Bazley's bounds for two particles in a three-dimensional trap, with inverse-quartic repulsion

Two particles in ℝ³ have H = ½(p₁² + p₂² + r₁² + r₂²) + V in oscillator units, with V = 10/r⁴ at distance r. E is the lowest level with relative angular momentum 0 (as for bosons) and an unexcited centre of mass.

Bounds are rounded outwards (lower ones down, upper ones up). Gaps come from the printed numbers.

Write the state as f(r) times the free exp(−r²/4). On f, H = 3 + K + V, and means ⟨…⟩ have the weight r² exp(−r²/2). Here Krᵏ = k rᵏ − k(k + 1) rᵏ⁻², so Kr² = −6 + 2r². ⟨Krᵏ⟩ = 0 gives ⟨r²⟩ = 3, ⟨r⁴⟩ = 15, ⟨r⁶⟩ = 105 and ⟨r⁸⟩ = 945.

K has eigenfunctions f₀ = 1 and f₁ = 1 − (1/3)r², at 0 and 2, and ⟨f₁²⟩ = ⟨1 − (2/3)r² + (1/9)r⁴⟩ = 1 − 2 + 5/3 = 2/3. If P projects on the first n, Schwarz's inequality gives Bazley's V ≥ P(PV⁻¹P)⁻¹P. K plus this smaller operator is an n × n matrix with all other levels untouched, so its levels are lower bounds. V⁻¹ = r⁴/10 needs
⟨f₀|r⁴|f₀⟩ = ⟨r⁴⟩ = 15
⟨f₀|r⁴|f₁⟩ = ⟨r⁴ − (1/3)r⁶⟩ = 15 − 35 = −20
⟨f₁|r⁴|f₁⟩ = ⟨r⁴ − (2/3)r⁶ + (1/9)r⁸⟩ = 15 − 70 + 105 = 50.
Normalized, V⁻¹ ≈ [[1.500, −2.449], [−2.449, 7.500]], which is inverted before rounding.
n = 1 gives the level 10/15 ≈ 0.667 < 2, so E − 3 ≥ 0.666.
For n = 2, inverting and adding K gives [[1.429, 0.467], [0.467, 2.286]], with lowest eigenvalue 1.8575 − √(0.4285² + 0.467²) ≈ 1.224 < 4, so E − 3 ≥ 1.223.

Against the weight's r², ⟨r⁻⁴⟩ diverges, so first-order theory gives no upper bound. Here are the bounds on E − 3, with gaps relative to V's shift of this level, about 1.39.
n | lower | below the final upper bound
1 | 0.666 | 52%
2 | 1.223 | 12%
4 | 1.380 | 0.88%
8 | 1.3846 | 0.55%
16 | 1.3897 | 0.18%
32 | 1.39211 | 0.0081%
The last step divides the gap by 0.18/0.0081 ≈ 22. Inner projections and Rayleigh–Ritz on 24 powers of r, odd ones included and the trial ones starting at r (0.24 s), give 1.39222136 ≤ E − 3 ≤ 1.39222214. Altogether 4.39222136 ≤ E ≤ 4.39222214.